A particle in a convex octagon

The vertices are A(1, 0), B(7, 0), C(9, 2), D(10, 4), E(7, 5), F(3, 5), G(0, 3) and H(0, 1). Bound the lowest eigenvalue λ of the continuum −∇² with hard walls.

Bounds are rounded outwards (lower ones down, upper ones up), and mean energies are rounded up. Gaps and errors come from the printed bounds.

Each side has a linear function d that vanishes on it, and a point's distance from it is d/|∇d|.

side | function | length | value at (9/2, 5/2) | length/distance
AB | d₁ = y | 6 | 5/2 | 12/5
BC | d₂ = y + 7 − x | 2√2 | 5 | 4/5
CD | d₃ = y + 16 − 2x | √5 | 19/2 | 10/19
DE | d₄ = 22 − x − 3y | √10 | 10 | 1
EF | d₅ = 5 − y | 4 | 5/2 | 8/5
FG | d₆ = 2x + 9 − 3y | √13 | 21/2 | 26/21
GH | d₇ = x | 2 | 9/2 | 4/9
HA | d₈ = x + y − 1 | √2 | 6 | 1/3

The area is S = 40, the perimeter P = 25.247, and the last column adds up to Q = 8.3422. As d₁ + d₅ = 5, the inradius is R ≤ 5/(1 + 1) ≤ 2.500. With j = 2.4048255… the first zero of J₀, the classical inequalities for convex regions give:

name | inequality | bound
Hersch | λ ≥ (π/2R)² | 0.3947
Makai | λ ≥ (πP/4S)² | 0.2457
Faber–Krahn | λ ≥ πj²/S | 0.4542
Pólya–Szegő | λ ≤ j²Q/2S | 0.6031
Pólya | λ ≤ (πP/2S)² | 0.9830

Next, |∇ψ|² = (1/10)(∂xψ + 3∂yψ)² + (1/10)(3∂xψ − ∂yψ)². The longest chords in these directions are (5/3)×(1, 3) (between F and (4/3, 0)) and (5/2)×(3, −1) (between G and (15/2, 1/2)). On a chord t×v, the squared derivative along v costs at least π²/t², so λ ≥ π²(9/250 + 2/125) ≥ 0.5132.

Barta's bound is the infimum of −∇²φ/φ for a positive φ. With φ = d₁^0.8 d₂^0.1 d₃^0.9 d₄^0.5 d₅^0.5 d₆^0.5 d₇^0.7 d₈^0.3 that ratio is

0.16/d₁² + 0.18/d₂² + 0.45/d₃² + 2.5/d₄² + 0.25/d₅² + 3.25/d₆² + 0.21/d₇² + 0.42/d₈² − 0.16/(d₁d₂) − 1.44/(d₁d₃) + 2.4/(d₁d₄) + 0.8/(d₁d₅) + 2.4/(d₁d₆) − 0.48/(d₁d₈) − 0.54/(d₂d₃) + 0.2/(d₂d₄) + 0.1/(d₂d₅) + 0.5/(d₂d₆) + 0.14/(d₂d₇) + 0.9/(d₃d₄) + 0.9/(d₃d₅) + 6.3/(d₃d₆) + 2.52/(d₃d₇) + 0.54/(d₃d₈) − 1.5/(d₄d₅) − 3.5/(d₄d₆) + 0.7/(d₄d₇) + 1.2/(d₄d₈) − 1.5/(d₅d₆) + 0.3/(d₅d₈) − 1.4/(d₆d₇) + 0.3/(d₆d₈) − 0.42/(d₇d₈).

Exact Bernstein coefficients on 15 triangles show it to be at least 0.423. At (4.5, 2.5), where d = (2.5, 5, 9.5, 10, 2.5, 10.5, 4.5, 6), it is 0.4243. This bound is below Faber–Krahn's.

Crouzeix–Raviart elements prove λ₂ ≥ 0.992, so Temple's bound is mean − variance/(0.992 − mean). The trial states are d₁d₂d₃d₄d₅d₆d₇d₈ times a polynomial. The mean energy and variance below belong to the polynomial that is best for Temple, and Rayleigh's upper bound has its own.

degree | terms | mean | variance | Temple | Rayleigh | gap/Rayleigh | time
0 | 1 | 0.6148 | 0.263 | no bound | 0.6148 | – | 10 ms
1 | 3 | 0.6406 | 0.2179 | 0.0205 | 0.6117 | 97% | 20 ms
2 | 6 | 0.6159 | 0.17316 | 0.1554 | 0.5758 | 73% | 20 ms
4 | 15 | 0.6060 | 0.1345 | 0.2575 | 0.5635 | 54% | 30 ms
6 | 28 | 0.5991 | 0.10033 | 0.3437 | 0.5600 | 39% | 50 ms
8 | 45 | 0.59592 | 0.0811 | 0.3911 | 0.5588 | 30% | 90 ms

Lehmann–Goerisch with 1006 quintic finite-element functions gives 0.5577234 ≤ λ ≤ 0.5577247. Measured from the latter, Temple's error at degree 8 is about 150 times Rayleigh's. At E, with 161.6°, ψ grows as r^1.11, but these polynomials as r².